Three bosons in a row of four wells, in one dimension

Three bosons (ħ = m = 1) move in the continuum on the whole line, in the potential v(x) = −5 exp(−(x + 4)²) − 5 exp(−(x + 1.5)²) − 5 exp(−(x − 1.5)²) − 5.5 exp(−(x − 4)²). They have the softened dipolar repulsion w(r) = 1/(r² + 0.5625)^(3/2). E is the lowest level, and E′ the second level.

Bounds, including those on v, orbital energies and Onsager's cost, are rounded outwards (lower ones down, upper ones up). Gaps come from the printed numbers.

Cutting the line at ±8 with Neumann conditions can only lower E, and v ≥ −0.001 outside. With one, two or three particles out there, their repulsion dropped and the rest bounded as below, the energy is at least −7.846 − 0.001 = −7.847, −4.099 − 2 × 0.001 = −4.101 or −3 × 0.001 = −0.003. So a lower bound for |x| < 8 holds on the whole line, up to −7.847.

Inside the cuts, orbitals 1 to 4 have energies of at least −4.099, −3.753, −3.670, −3.589. Dropping w gives E ≥ −3 × 4.099 = −12.297.

Onsager: w is positive definite, so the three particles with countercharges 0.4, 0.5, 0.5 and 0.7 at −4, −1.5, 1.5 and 4 have energy ≥ 0, self-terms included. In place of their repulsion, v gains 0.4w(|x + 4|) + 0.5w(|x + 1.5|) + 0.5w(|x − 1.5|) + 0.7w(|x − 4|), at a cost of ½(3 + 0.4² + 0.5² + 0.5² + 0.7²)w(0) + 0.55w(2.5) + 0.25w(3) + 0.55w(5.5) + 0.28w(8) ≤ 4.962. The new levels inside the cuts give E ≥ −3 × 3.005 − 4.962 = −13.977, worse than dropping w.

A preliminary trial state gives E ≤ −11.41. Bazley's inequality w ≥ P[P(w + c)⁻¹P]⁻¹P − c holds for any projection P and shift c > 0. If P keeps the orbital products with energy under the cutoff −11.41 + 3c, all others stay at or above −11.41, and a finite matrix gives the bound. Projected singly, the pairs in the orbitals (1,1,1), even or odd under exchange, would trade means for harmonic means:
pair | number | ⟨w⟩ | 1/⟨1/(w + 0.1)⟩ − 0.1
(1,1) even | 3 | 1.371 | 0.739
First order is about −12.297 + 3 × 1.371 ≈ −8.184. The cutoff −11.11 keeps twelve states and gives −11.460. The best trial state's main configurations in the first eight orbitals have these uncertified weights.
orbitals | energy | in that matrix's lowest state | in the best trial state
(1,2,3) | −4.099 − 3.753 − 3.670 = −11.522 | 0.6540 | 0.6148
(1,2,2) | −4.099 − 2 × 3.753 = −11.605 | 0.0999 | 0.1287
(1,1,2) | −2 × 4.099 − 3.753 = −11.951 | 0.1655 | 0.1287
(1,3,3) | −4.099 − 2 × 3.670 = −11.439 | 0.0365 | 0.0373
(1,2,4) | −4.099 − 3.753 − 3.589 = −11.441 | 0.0251 | 0.0258
(2,3,3) | −3.753 − 2 × 3.670 = −11.093 | left out | 0.0241
(1,3,4) | −4.099 − 3.670 − 3.589 = −11.358 | 0.0084 | 0.0138
all others | – | 0.0106 | 0.0268

Rayleigh–Ritz with walls at ±8 gives upper bounds, and gaps are relative to w's effect, 0.878.
c | cutoff | Neumann states | lower | upper | gap | time
0.1 | −11.11 | 12 | −11.460 | −11.365 | 11% | 30 ms
0.7 | −9.31 | 31 | −11.4251 | −11.4165 | 0.98% | 40 ms
1.5 | −6.91 | 115 | −11.4202 | −11.4189 | 0.15% | 50 ms
3 | −2.41 | 469 | −11.41941 | −11.41923 | 0.021% | 0.15 s
5 | 3.59 | 1387 | −11.419311 | −11.419276 | 0.0040% | 1.1 s
So −11.419311 ≤ E ≤ −11.419276. Removing particles in turn leaves two particles in [−7.84526, −7.84525], costing 3.574016 to 3.574061, then one particle in [−4.09825, −4.09824], costing 3.74700 to 3.74702.

The same method encloses the other states.
state | bound without w (inside the cuts) | main orbitals and weight | lower | upper | minus E
second level | −11.951 | (1,2,2), 49% | −11.349390 | −11.349366 | [0.069886, 0.069945]
third level | −11.868 | (1,3,4), 67% | −11.249078 | −11.249040 | [0.170198, 0.170271]

Other repulsions give:
w | E | E′ − E
0.1/(r² + 0.5625)^(3/2) | [−11.91470, −11.91395] | [0.09983, 0.10090]
0.25/(r² + 0.5625)^(3/2) | [−11.6449, −11.6436] | [0.0979, 0.1013]
0.5/(r² + 0.5625)^(3/2) | [−11.50935, −11.50870] | [0.08718, 0.08809]
1.5/(r² + 0.5625)^(3/2) | [−11.35721, −11.35714] | [0.06471, 0.06484]